Handy–Bessis bounds for the asymmetric double well 0.5x⁶ − 2x² − x

A particle on the whole line has H = p² + V, with V = 0.5x⁶ − 2x² − x and ħ = 2m = 1. V has a local minimum of −2.64 at x ≈ 1.13; a local minimum of −0.500 at x ≈ −1.00; a local maximum of 0.125 at x ≈ −0.251. Bound the lowest level, E₀.

Bounds, including derived ones, are rounded outwards (lower ones down, upper ones up). Widths come from the printed numbers.

The lowest state has no node, so μₜ = ∫xᵗψ dx are the moments of a positive measure. For a test function h, (H − E)h = R with
  R = −h″ + (0.5x⁶ − 2x² − x − E)h.
At E = E₀, ∫Rψ dx = 0. Taking h = xᵗ gives
  0.5μₜ₊₆ − 2μₜ₊₂ − μₜ₊₁ − Eμₜ − t(t − 1)μₜ₋₂ = 0
With μ₀ = 1, in terms of E, μ₁, μ₂, μ₃, μ₄ and μ₅,
  μ₆ = 2E + 2μ₁ + 4μ₂
  μ₇ = 2Eμ₁ + 2μ₂ + 4μ₃
  μ₈ = 4 + 2Eμ₂ + 2μ₃ + 4μ₄
  μ₉ = 12μ₁ + 2Eμ₃ + 2μ₄ + 4μ₅

Their Hankel matrix must be positive. For instance,
  μ₄μ₆ − μ₅² = 2Eμ₄ + 2μ₁μ₄ + 4μ₂μ₄ − μ₅² ≥ 0
  μ₆μ₈ − μ₇² = 8E + 8μ₁ + 16μ₂ + 4E²μ₂ + 4Eμ₃ + 8Eμ₄ − 4E²μ₁² − 4Eμ₁μ₂ + 4μ₁μ₃ − 16Eμ₁μ₃ + 8μ₁μ₄ − 4μ₂² + 8Eμ₂² − 8μ₂μ₃ + 16μ₂μ₄ − 16μ₃² ≥ 0
Where that fails, some h has R > 0, which the integral above forbids at E₀. At E = −1,
  h = x⁶ − 6x⁴ − 3x³ + 10x² + 24
  h″ = 30x⁴ − 72x² − 18x + 20
  R = 0.5x¹² − 3x¹⁰ − 1.5x⁹ + 3x⁸ − x⁷ + 25x⁶ + 12x⁵ − 53x⁴ − 13x³ + 34x² − 6x + 4
R is positive, with minimum 1.0 at x ≈ 0.997. As h > 0 too, the local energy E + R/h exceeds E, and E₀ > −1 (Barta).
At E = 0.2,
  h = x⁸ − 12x⁶ − 5x⁵ + 42x⁴ + 44x³ − 100x − 155
  h″ = 56x⁶ − 360x⁴ − 100x³ + 504x² + 264x
  R = 0.5x¹⁴ − 6x¹² − 2.5x¹¹ + 19x¹⁰ + 21x⁹ + 23.8x⁸ − 28x⁷ − 210.1x⁶ − 129x⁵ + 307.6x⁴ + 291.2x³ − 94x² − 89x + 31
R is positive, with minimum 4.3 at x ≈ 0.367. Here h changes sign at x ≈ −1.69 and 2.04. Kept only where h < 0, so that hR < 0, the test function is a trial state of energy below E, so E₀ < 0.2.
The table has the best bounds found as more moments are used, each with an exactly checked h. Diagonalization guides the search for E. The interval's width is relative to the first excitation energy, E₁ − E₀ ≈ 2.13.

moments up to | matrix size | E₀ | width | seconds
x⁶ | 4 | ≥ −2.7 | — | 0.03
x⁸ | 5 | ≥ −2.7 | — | 0.03
x¹⁰ | 6 | ≥ −2.0 | — | 0.03
x¹² | 7 | [−0.71, 1.0] | 0.80 | 0.04
x¹⁴ | 8 | [−0.69, 0.11] | 0.38 | 0.05
x¹⁶ | 9 | [−0.48, −0.05] | 0.20 | 0.06
x²⁰ | 11 | [−0.265, −0.189] | 0.036 | 0.08
x²⁴ | 13 | [−0.2251, −0.211] | 0.0066 | 0.1
x²⁸ | 15 | [−0.2232, −0.2209] | 0.0011 | 0.1
x³² | 17 | [−0.22183, −0.22151] | 1.5×10⁻⁴ | 0.2
x⁴⁰ | 21 | [−0.221671, −0.2216633] | 3.6×10⁻⁶ | 0.3

Any positive factor may multiply both the measure and the test function, which changes the recursion. With moments up to x²⁰, and factors scaled to the diagonalized state's size:

factor | E₀ | width
exp(−0.15x²) | [−0.244, −0.184] | 0.028
exp(−0.4x²) | [−0.232, −0.192] | 0.019
exp(−x²) | [−0.237, −0.215] | 0.010
exp(−0.06x⁴) | [−0.2246, −0.214] | 0.0050
exp(−0.14x⁴) | [−0.22193, −0.22132] | 2.9×10⁻⁴
exp(−0.4x⁴) | ≤ −0.200 | —

With the factor exp(−0.14x⁴),
  R = −h″ + 1.12x³h′ + (0.1864x⁶ − 0.32x² − x − E)h
  0.1864μₜ₊₆ + 0.16(7t − 2)μₜ₊₂ − μₜ₊₁ − Eμₜ − t(t − 1)μₜ₋₂ = 0
At E = −0.24,
  h = x⁶ + x⁵ − 11.5x⁴ − 20.5x³ + 17.4x² + 100x + 154
  h′ = 6x⁵ + 5x⁴ − 46x³ − 61.5x² + 34.8x + 100
  h″ = 30x⁴ + 20x³ − 138x² − 123x + 34.8
  R = 0.1864x¹² + 0.1864x¹¹ − 2.1436x¹⁰ − 3.8212x⁹ + 9.64336x⁸ + 22.92x⁷ − 19.8944x⁶ − 50.58x⁵ + 21.148x⁴ + 37.68x³ − 7.104x² − 7x + 2.16
R is positive, with minimum 0.45 at x ≈ 1.28. Also h > 0, so E₀ > −0.24.
At E = −0.15,
  h = x⁶ − 30x⁵ + 300x⁴ + 700x³ − 400x² − 3420x − 5120
  h′ = 6x⁵ − 150x⁴ + 1200x³ + 2100x² − 800x − 3420
  h″ = 30x⁴ − 600x³ + 3600x² + 4200x − 800
  R = 0.1864x¹² − 5.592x¹¹ + 55.92x¹⁰ + 130.48x⁹ − 68.16x⁸ − 796.888x⁷ + 323.782x⁶ + 1823.5x⁵ − 1453x⁴ − 1631x³ + 1398.4x² + 407x + 32
R is positive, with minimum 5.7 at x ≈ −0.123. Here h changes sign at x ≈ −1.93 and 2.30, so E₀ < −0.15.

moments up to | E₀ with this factor | width | seconds
x⁶ | ≥ −1.2 | — | 0.02
x⁸ | [−0.9, 0.8] | 0.80 | 0.02
x¹⁰ | [−0.62, −0.12] | 0.23 | 0.03
x¹² | [−0.235, −0.16] | 0.035 | 0.04
x¹⁴ | [−0.231, −0.209] | 0.010 | 0.05
x¹⁶ | [−0.2261, −0.2170] | 0.0043 | 0.05
x²⁰ | [−0.22193, −0.22132] | 2.9×10⁻⁴ | 0.07
x²⁴ | [−0.221689, −0.221639] | 2.3×10⁻⁵ | 0.1
x²⁸ | [−0.2216672, −0.2216632] | 1.9×10⁻⁶ | 0.1
x³² | [−0.22166550, −0.22166518] | 1.5×10⁻⁷ | 0.2

E₀ is concave in the coefficient of x⁶ in V, with slope ⟨x⁶⟩. The same method gives E₀ ≥ −0.2554489 at 0.48 and E₀ ≥ −0.1897991 at 0.52. The chords to E₀ ≤ −0.22166518 at 0.5 put ⟨x⁶⟩ in [1.593, 1.690], and diagonalization gives 1.640.

Perturbation theory about the oscillator 4x², whose lowest state is exp(−x²), multiplies that state by 1 + h₁ + h₂ + …, with
  h₁ = (192x + 531x² − 30x⁴ − 16x⁶)/768
  h₂ = (915840x + 1222875x² + 950400x³ + 1162305x⁴ − 76032x⁵ − 206340x⁶ − 30720x⁷ − 66780x⁸ + 7104x¹⁰ + 1280x¹²)/5898240
Its partial sums, of the terms as rounded, compare with the best bounds on E₀ as follows.

order | energy term | sum | (sum − nearer bound)/(E₁ − E₀)
0 and 1 | 79/128 ≈ 0.6172 | 0.6172 | 0.39
2 | ≈ −0.4147 | 0.2025 | 0.20
3 | ≈ −0.2054 | −0.0029 | 0.10
4 | ≈ −0.1277 | −0.1306 | 0.043
5 | ≈ 0.0040 | −0.1266 | 0.045
6 | ≈ −0.6388 | −0.7654 | −0.26

Let E* be the lowest level for V = 0.5x⁶ − x² − x. With test functions exp(−0.14x⁴) h,
  R = −h″ + 1.12x³h′ + (0.1864x⁶ + 0.68x² − x − E)h
  0.1864μₜ₊₆ + 0.04(28t + 17)μₜ₊₂ − μₜ₊₁ − Eμₜ − t(t − 1)μₜ₋₂ = 0
  μ₆ = (1250E + 1250μ₁ − 850μ₂)/233
  μ₇ = (1250Eμ₁ + 1250μ₂ − 2250μ₃)/233
  μ₈ = (2500 + 1250Eμ₂ + 1250μ₃ − 3650μ₄)/233
At E = 0.2,
  h = x⁴ − 3.4x³ − 5x² + 10x + 29
  h′ = 4x³ − 10.2x² − 10x + 10
  h″ = 12x² − 20.4x − 10
  R = 0.1864x¹⁰ − 0.63376x⁹ − 0.932x⁸ + 1.864x⁷ + 10.5656x⁶ − 14.736x⁵ − 11.4x⁴ + 23.68x³ − 1.28x² − 10.6x + 4.2
R is positive, with minimum 0.38 at x ≈ 0.659. Also h > 0, so E* > 0.2.
At E = 0.44,
  h = x⁶ − 5x⁵ − 4x⁴ + 40x³ + 44x² − 120x − 224
  h′ = 6x⁵ − 25x⁴ − 16x³ + 120x² + 88x − 120
  h″ = 30x⁴ − 100x³ − 48x² + 240x + 88
  R = 0.1864x¹² − 0.932x¹¹ − 0.7456x¹⁰ + 7.456x⁹ + 15.6016x⁸ − 54.768x⁷ − 57.8336x⁶ + 167.8x⁵ + 60.24x⁴ − 177.6x³ − 3.68x² + 36.8x + 10.56
R is positive, with minimum 2.0 at x ≈ 0.905. Here h changes sign at x ≈ −1.87 and 2.62, so E* < 0.44.
Moments up to x³² put E* in [0.37000913, 0.37000986], and E* − E₀ in [0.59167431, 0.59167536].